Stretching zero-point energy of LiOK

Consider the 2 bonds of LiOK, leaving out all other motion: 1 is Li–O (1.607 Å, a = 1.59 Å⁻¹); 2 is K–O (2.268 Å, a = 1.31 Å⁻¹). With Δrᵢ a bond's extension and aᵢ its Morse parameter, let xᵢ = aᵢΔrᵢ ∈ ℝ, pᵢ = −i∂/∂xᵢ and yᵢ = 1 − exp(−xᵢ). Wilson's kinetic matrix and B3LYP/def2-TZVPP force constants, rounded and without couplings under 0.4%, give symmetric matrices g and f. In cm⁻¹, H = p·gp + y·fy, with

p·gp = 8.74p₁² + 2.55p₂² − 4.4p₁p₂,
y·fy = 25400y₁² + 18500y₂² + 2100y₁y₂.

Bound its lowest eigenvalue E. All claims are about this model, not about experiment.

Bounds, including any figure marked "at least" or "at most", are rounded outwards (lower ones down, upper ones up); within lower bounds, ε and d·η/2 are rounded up, and the bonds' energies down, while the full N is shrunk slightly. The percentages below come from the printed numbers.

Uncoupled, each bond would be a Morse oscillator with energy √(gᵢᵢfᵢᵢ) − gᵢᵢ/4, in all 468.980 + 216.561 = 685.541. Since |2gᵢⱼpᵢpⱼ| ≤ ε(gᵢᵢpᵢ² + gⱼⱼpⱼ²) for ε = |gᵢⱼ|/√(gᵢᵢgⱼⱼ), and likewise for f, paying for the cross terms leaves the shares (0.533, 0.533) of the gᵢᵢ and (0.951, 0.951) of the fᵢᵢ. So E ≥ 334.28 + 154.29 = 488.57, and with one quantum in bond 2 the next level is at least 795.12.

Completing a square with any vector field F(x) gives p·gp ≥ div F − F·g⁻¹F. Take F = N(y − η) for a matrix N with diagonal d, so that div F = Σdᵢ(1 − yᵢ), and put η = f⁻¹d/2. What remains is a quadratic form, and

E ≥ tr N − d·η/2 whenever f − Nᵀg⁻¹N ⪰ 0.

For N = diag(382.1, 142.4) that matrix has the pivots 4060, 26.8, and E ≥ 524.5 − 1.66. The choice N = √(gf) makes the matrix vanish. Its trace is half the sum of the harmonic frequencies 378.1, 956.7, which before their rounding is at least 667.403. It has d = (464.67, 202.73) and η = (0.00894, 0.00497), whose unrounded values give d·η/2 ≤ 2.582. A rounded version that passes the test exactly is N = [464.66, −47.23; −79.71, 202.72], which gives 664.798.

From above, take the product of exp(−bᵢ(1 − mᵢ)xᵢ + bᵢyᵢ), with b = (53.91, 85.18) and means ⟨y⟩ = m = (0.00905, 0.00536). Its energy is 341.48 (kinetic) + 341.46 (variances) + 2.71 (m·fm). Ritz's method multiplies it by polynomials in y. Each distance below is to the best opposite bound, 664.8704 or 664.8744, relative to the anharmonic correction 2.582.

method | bound | distance | time
N diagonal | ≥ 522.84 | 5500% | 20 ms
N full (4 entries) | ≥ 664.821 | 2.1% | 2 ms
degree 0 (1 function) | ≤ 685.7 | 807% | 10 ms
degree 2 (6 functions) | ≤ 665.72 | 33% | 10 ms
degree 4 (15 functions) | ≤ 664.920 | 1.9% | 10 ms
degree 6 (28 functions) | ≤ 664.8768 | 0.25% | 10 ms
degree 8 (45 functions) | ≤ 664.8744 | 0.15% | 10 ms

Temple's inequality, with the variance 0.5180 at degree 8 and the next level's bound 795.12, gives E ≥ 664.8704. That beats the full N. So 664.8704 ≤ E ≤ 664.8744 for LiOK, and the uncoupled value is too high by at least 20.

Relative to the diagonal, bonds 1 and 2 are coupled by −0.466 in g and 0.048 in f, and their y's have correlation −0.250 in the Ritz state. Ignoring it costs at most 150 from below (N diagonal) and at most 21 from above (a product).

Gaps and ratios use the printed bounds unless stated. Intermediate decimals and uncertified values are each rounded from full precision. The final lower bound is from Temple's inequality. The rounded N that is printed proves less.